One electron on the bare nuclei of C₂H₄NP (SMILES N#CCP)

The 8 nuclei of C₂H₄NP are fixed by this idealized Z-matrix, in bohr and degrees:
N1
C2 N1 2.2
C3 C2 2.75 N1 180
P4 C3 3.5 C2 110
H5 C3 2.05 C2 110 P4 −120
H6 C3 2.05 C2 110 P4 120
H7 P4 2.7 C3 98 C2 −50
H8 P4 2.7 C3 98 C2 50
One nonrelativistic electron in ℝ³ has H = −½Δ − Σ Zᵢ/rᵢ in atomic units. We enclose the deepest levels of this ion, C₂H₄NP³⁷⁺.

Bounds are rounded outwards (lower ones down, upper ones up). Percentages come from the printed numbers.

Near a nucleus Z, the other 7 attract by Φ + U₁ + U₂ + …, where the multipole Uₗ has the angular mean square (Mₗrˡ)²/(2l+1), so M₁ is the field. Its 1s level should be near e = −Z²/2 − Φ. Distances are shown rounded, but all sums use them unrounded.
P4: Φ = 7/6.97 + 6/5.14 + 6/3.5 + 2×1/4.59 + 2×1/2.7 ≈ 5.062, so e ≈ −117.562. The fields, 0.49 from C3, 0.23 from C2, 0.14 from N1, 0.14 from H7 and 3 more, combine to M₁ = 0.917; M₂ = 0.144 and M₃ = 0.058.

Cutting space into disjoint balls and their exterior, with Neumann conditions, lowers every level. For a nucleus alone in a ball of radius d, the slopes of hydrogen's regular s and p solutions at Zd give floors, in units of Z²: P (d = 1) has its first two levels above −0.501×225 and −0.126×225; N (d = 0.7) has no level under −0.508×49; C (d = 0.7) has no level under −0.522×36; H (d = 0.6) has no level under −2.557. In P4's ball the others attract by at most Σ Z/(distance − 1) ≈ 7/5.97 + 6/4.14 + 6/2.5 + 2×1/3.59 + 2×1/1.7, which rounds up to 6.8. The exterior's potential is harmonic, so it is lowest on some ball's surface. For each ball, here are that attraction, the floors under its first two levels, and the floor under the potential on its surface.
ball | others | first | second | surface
N1 | 8.6 | −33.5 | – | −18.6
C2 | 12.1 | −30.9 | – | −20.7
C3 | 12.0 | −30.8 | – | −20.6
P4 | 6.8 | −119.6 | −35.2 | −21.8
H5 (the worst H) | 11.8 | −14.4 | – | −13.5
So at most one level lies under ρ = −35.2, set by P4's second level, and the ground energy is at least −119.6, against −722 for the united atom. The balls tried give no ρ a full hartree above the 1s levels of C and N, so those aren't enclosed.

With that count, Temple's lower bound lies about σ²/(−35.2 − e) under the energy of a trial function with variance σ². A plain 1s has σ² ≈ M₁²/Z² + 9M₂²/2Z⁴ + 45M₃²/Z⁶. The factor 1 + Σ Uₗ(1/(lZ²) + r/((l+1)Z)), over l ≤ L, cancels those multipoles and gains about 9M₁²/4Z⁴ + 15M₂²/2Z⁶ + 525M₃²/8Z⁸.
P4: σ² ≈ 0.917²/225 + 0.144²/11250 + 0.058²/253125 ≈ 0.0037, and with every remainder bounded it is at most 0.0038, costing 0.0038/82.4 = 4.6×10⁻⁵. Polarizing gains 3.7×10⁻⁵ + 1.4×10⁻⁸ + 8.6×10⁻¹¹, and leaves σ² ≤ 2.1×10⁻⁶, 2.5×10⁻⁸, 1.1×10⁻⁸ for L = 1, 2, 3.

Temple's and Ritz's bounds take 0.1 s of interval arithmetic. The table has the level's enclosure without polarization, its widths before rounding as L grows, and the best enclosure.
level | near | L=0 | widths at L=1, 2, 3 | best | width/Φ
1 | P4 | [−117.562273, −117.562227] | 2×10⁻⁸, 3×10⁻¹⁰, 1×10⁻¹⁰ | [−117.562264621, −117.562264620] | 2×10⁻⁸%

To more digits P4's e is in [−117.5622273, −117.5622272], so level 1 lies between 3.73×10⁻⁵ and 3.75×10⁻⁵ below it. The balls' −119.6 was 1.7% too low.